He⁺ in a slab of width 4.5, m = 2: a two-sided bound from Temple's inequality, and the terms that raise the lower bound

An electron moves at distance r from a nucleus of charge 2 fixed at the origin. A hard wall confines it to −0.5 ≤ z ≤ 4. E is the lowest level with angular momentum 2 about the z axis. In atomic units
  H = −∇²/2 + V, with V = −2/r.
The task is to bound E from both sides, without a basis set. Proved bounds are rounded outwards at each step, starting from unrounded values. The window and the final percentages come from the printed energies, and a number after “at most” is rounded up.

The configurations are |z| ≤ r with −0.5 ≤ z ≤ 4. The lowest state is unique and has no nodes beyond those that its symmetry forces, so it is χ times a function of r and z, where χ = (x + iy)². As ∇²χ = 0, ∇²(χf) = χΔf, where Δf = ∇²f + 2∇χ·∇f/χ. Then
  |∇r|² = 1, |∇z|² = 1, ∇r·∇z = z/r, Δr = 6/r, Δz = 0.

Let E₁ be the next level among states of this form, or the start of their continuum if there is none. On these states (H − E)(H − E₁) ≥ 0, as no level lies between. For a trial state with mean ⟨H⟩ < E₁ and variance σ² = ⟨H²⟩ − ⟨H⟩², that gives
  ⟨H⟩ − σ²/(E₁ − ⟨H⟩) ≤ E ≤ ⟨H⟩ (Temple's inequality).
E₁ may be replaced by a proved lower bound that is still above ⟨H⟩, but not by a variational estimate, which is too high. So first bound E₁ from below.

Share the kinetic energy between K = −κ∇²/2 − 2/r and L = −η²∇²/2, with κ + η² = 1.
Take K first, without the wall. This is hydrogen-like, with levels −2/(κn²), and among all states with this angular momentum about the axis there is one with n = 3 below those with n = 4. So its two lowest levels are at least K₀ = −2/(9κ) and K₁ = −1/(8κ).
Now take L. Motion along the walls is free, so the spectrum is continuous from its lowest point, and motion between them costs at least η²π²/40.5, where π² > 9.86. So its two lowest levels are at least L₀ = 0.2434η² and L₁ = 0.2434η².
By Weyl's inequality, E₁ is at least K₁ + L₀ and at least K₀ + L₁. Scan η from 0 to 0.95 in steps of 0.05. Some of the results, including the best, are:
  η | K₁ + L₀ | K₀ + L₁
  0 | −0.125 | −0.223
  0.3 | −0.116 | −0.223
  0.6 | −0.108 | −0.260
  0.9 | −0.461 | −0.973
  0.55 | −0.106 | −0.245
The best is η = 0.55, which proves E₁ ≥ −0.106.

Another way is to use 1/r ≤ 1/ρ, where ρ is the distance from the axis. The motions along and across the axis then separate. Across it, there is a two-dimensional hydrogen-like atom, with levels −2/n², and with this angular momentum the lowest two have n = 5/2 and 7/2, and are −8/25 and −8/49. Along it, the levels between the walls are at least j²π²/40.5, and as π² > 9.86, those with j = 1 and 2 are at least 0.2434 and 0.9738. Exciting one or the other gives at least 0.080 or 0.653, which proves E₁ ≥ 0.080.

The better of these is E₁ ≥ 0.08. Now take ψ = χwP exp(−S), where w = 2 + 3.5z − z² vanishes on the wall. For any function g,
  H(χg exp(−S)) = χ(Wg + ∇S·∇g − Δg/2) exp(−S), with W = V + ΔS/2 − |∇S|²/2.
The variance is the mean square of Hψ/ψ − ⟨H⟩, the deviation of the local energy. Each round shows how much of it lies in a few regions, but chooses its term by scanning a fixed list of 17 terms for P and 3 for S, with S limited to three terms in all. A constant in a denominator is tried at two values, and the better is used. Terms are ranked by the lower bound that they give. The best term, one of the next four, the one with the lowest ⟨H⟩ and a few drawn at random are shortlisted and optimized more thoroughly, and the best of them is kept. A large variational calculation, which is no part of the proof, is done first to set the regions and the constants, to measure gains and to judge when to stop.
The tables below are only computed. Those of the shortlists use unrounded values, and leave out near-ties with the best. For each state that is kept, P is optimized again after S is rounded, and ⟨H⟩ and σ² are enclosed by quadrature with rigorous error bounds.

Start with S = 0.5r and P = 1.
Then ⟨H⟩ ≈ 0.01514 and σ² ≤ 0.0106. Temple's correction is at most 0.0106/0.0648 ≤ 0.164, which proves −0.149 ≤ E ≤ 0.0152.

Round 1. Of four regions, which may overlap, those with the most variance are:
  region | probability | share of σ² | mean deviation there
  r > 8 | 24% | 19% | 0.032
  z < 0.53 | 11% | 64% | 0.18
  z > 2.8 | 7% | 15% | −0.10
With all the parameters optimized again for each shortlisted term:
  term | its coefficient | ⟨H⟩ | σ² | lower bound
  rz in P | 0.026 | 0.00204 | 0.00261 | −0.0315
  z/(10 + r) in P | 2.4 | 0.00317 | 0.00147 | −0.0159
  z in P | 0.16 | 0.00210 | 0.00134 | −0.0151
Keep z in P, although rz in P gives a lower ⟨H⟩. Rounded, S = 0.56r and P = 1 + 0.16z.
Then ⟨H⟩ ≈ 0.00176 and σ² ≤ 0.00133. Temple's correction is at most 0.00133/0.0782 ≤ 0.0171, which proves −0.0154 ≤ E ≤ 0.0018.

Round 2. Of four regions, which may overlap, those with the most variance are:
  region | probability | share of σ² | mean deviation there
  r < 3 | 5% | 8% | −0.024
  r > 8 | 16% | 32% | 0.031
  z > 2.8 | 9% | 69% | −0.009
With all the parameters optimized again for each shortlisted term:
  term | its coefficient | ⟨H⟩ | σ² | lower bound
  z²/(3 + r) in P | 0.14 | −0.00111 | 9.36×10⁻⁴ | −0.0126
  r in P | 0.037 | 0.00250 | 0.00133 | −0.0146
  r²z² in P | −0.00015 | 0.00665 | 0.00134 | −0.0116
  rz in P | −0.0056 | 0.00262 | 0.00133 | −0.0146
  r³ in P | no gain (meaning under about 1% of what is left to gain)
  z/(10 + r) in P | no gain
Keep r²z² in P, although z²/(3 + r) in P gives a lower ⟨H⟩. Rounded, S = 0.5r and P = 1 + 0.16z − 0.00016r²z².
Then ⟨H⟩ ≈ 0.00746 and σ² ≤ 0.00140. Temple's correction is at most 0.00140/0.0725 ≤ 0.0194, which proves −0.0120 ≤ E ≤ 0.0075.

Round 3. Of four regions, which may overlap, those with the most variance are:
  region | probability | share of σ² | mean deviation there
  r < 3 | 3% | 18% | −0.077
  r > 8 | 23% | 27% | 0.038
  z > 2.8 | 10% | 34% | −0.011
With all the parameters optimized again for each shortlisted term:
  term | its coefficient | ⟨H⟩ | σ² | lower bound
  z² in S | −0.020 | −0.00171 | 4.14×10⁻⁴ | −0.0068
  z² in P | 0.030 | −0.00080 | 5.74×10⁻⁴ | −0.0079
  r² in P | no gain
  1/(20 + r²) in P | no gain
  z²/r in P | 0.096 | 0.00114 | 7.73×10⁻⁴ | −0.0087
Keep z² in S. Rounded, S = 0.6r − 0.02z² and P = 1 + 0.15z − 0.00034r²z².
Then ⟨H⟩ ≈ −0.001616 and σ² ≤ 4.23×10⁻⁴. Temple's correction is at most 4.23×10⁻⁴/0.0816 ≤ 0.00519, which proves −0.00681 ≤ E ≤ −0.00161.

Round 4. Of four regions, which may overlap, those with the most variance are:
  region | probability | share of σ² | mean deviation there
  r > 8 | 11% | 28% | 0.017
  z < 0.53 | 8% | 18% | 0.001
  z > 2.8 | 9% | 65% | 0.003
With all the parameters optimized again for each shortlisted term:
  term | its coefficient | ⟨H⟩ | σ² | lower bound
  z²/r in P | 0.031 | −0.001717 | 3.96×10⁻⁴ | −0.00656
  z²/(3 + r) in P | 0.075 | −0.001764 | 3.90×10⁻⁴ | −0.00653
  rz² in P | −0.0061 | −0.001610 | 3.18×10⁻⁴ | −0.00551
  1/(10 + r − z) in P | −6.5 | −0.002235 | 3.12×10⁻⁴ | −0.00603
  r² in S | 0.0095 | −0.001981 | 2.75×10⁻⁴ | −0.00533
  1/(3 + r + z) in P | 0.42 | −0.001586 | 4.15×10⁻⁴ | −0.00667
  1/(20 + r²) in P | −3.8 | −0.002023 | 3.73×10⁻⁴ | −0.00657
Keep r² in S, although 1/(10 + r − z) in P gives a lower ⟨H⟩. Rounded, S = 0.55r − 0.026z² + 0.009r² and P = 1 + 0.15z − 0.00036r²z².
Then ⟨H⟩ ≈ −0.002030 and σ² ≤ 2.76×10⁻⁴. Temple's correction is at most 2.76×10⁻⁴/0.0820 ≤ 0.00337, which proves −0.00541 ≤ E ≤ −0.00203.
In one more round, the best term closes less than a fifth of the gap from the last table's best bound to the large calculation's E, so stop here.

The window is 0.0034 wide. The large variational calculation gives E ≈ −0.00238 and E₁ ≤ 0.109 (computed). So 90% of the window lies below E, and a better bound on E₁ could cut Temple's correction by at most 27%.